Frustrating spins 1/2 on an 8-site fragment of the face-centred cubic lattice

All 8 sites have spin s = 1/2. H = Σ J Sᵢ·Sⱼ over 13 bonds:
J = 1 on 1–5, 2–5, 3–4, 3–6, 4–5, 5–6, 5–7, 6–8, 7–8
J = x on 1–2, 4–6, 4–7, 6–7
As x rises from 0, bound the first point x* at which the ground state's total spin changes.

Bounds are rounded outwards (lower ones down, upper ones up), and the intercepts and slopes of the states' lines are rounded up. Percentages come from the printed bounds.

Write H = A + xB. For x ≤ 0, Lieb–Mattis applies to the sublattices {1,2,4,6,7} and {3,5,8}, of spins 5×1/2 = 5/2 and 3×1/2 = 3/2, so S = 1. Let E be the lowest energy with S = 1, and F that of the other 4 sectors. Certified diagonalization (<0.1 s) gives, at x = 0:
S | multiplets | energy ≥ | slope ⟨B⟩ ≤
0 | 14 | −3.130 | −0.118
1 | 28 | −3.529 | 0.877
2 | 20 | −2.555 | 0.913
3 | 7 | −0.904 | 0.989
4 | 1 | 2.249 | 1.001

Split B into solvable pieces, with S(…) summing spins:
  0.5 S(4,6,7)² ≥ 0.5×(1/2)×(3/2) = 0.375
  S₁·S₂ ≥ −(1/2)×(1/2 + 1) = −0.75
Subtract the squares' s(s+1) terms, 1.5×0.75 = 1.125. So B ≥ 0.375 − 0.75 − 1.125 = −1.5. By Weyl, F ≥ −3.13 − 1.5x while E's state at x = 0 gives E ≤ −3.528 + 0.877x, so x* ≥ 0.398/2.377 ≥ 0.167.

E and F are concave, so they lie above their chords and below their states' lines ⟨A⟩ + x⟨B⟩. The spin holds while one of E's lines is under F's chords, and has changed once one of F's lines is under E's chords. A coarse scan first finds the spin changed at x = 0.5, so start there.
x = 0.5: E ≥ −3.113 with line −3.497 + 0.77x, and F ≥ −3.21 (S = 0) with line −3.101 − 0.215x.
  −3.497 + 0.77x minus F's chord is −0.367 at 0 and 0.098 at 0.5, so x* ≥ 0.5×0.367/0.465 ≥ 0.394.
  −3.101 − 0.215x minus E's chord is 0.428 at 0 and −0.0955 at 0.5, so x* ≤ 0.5×0.428/0.5235 ≤ 0.409.
x = 0.4: E ≥ −3.1913 with line −3.5108 + 0.7991x, and F ≥ −3.1894 (S = 0) with line −3.1136 − 0.1891x.
  [0, 0.4] is safe: at worst, at 0.4, −3.191 < −3.190.
  −3.5108 + 0.7991x minus F's chord is −0.00176 at 0.4 and 0.09875 at 0.5, so x* ≥ 0.4 + 0.1×0.00176/0.10051 ≥ 0.4017.
  −3.1136 − 0.1891x minus E's chord is 0.00206 at 0.4 and −0.09515 at 0.5, so x* ≤ 0.4 + 0.1×0.00206/0.09721 ≤ 0.4022.

So 0.4017 ≤ x* ≤ 0.4022. The width is 0.12% of the lower end, and Weyl's bound reached 42% of that end. To first order in x, S = 0 would cross at (−3.13 + 3.529)/(0.877 + 0.118) ≈ 0.401. Classical spins start to cant near 0.500. Further diagonalization finds a ground state with S = 0 at x = 0.403, 0.5, 1 and 1.5; S = 1 at x = 2, 3, 5 and 10.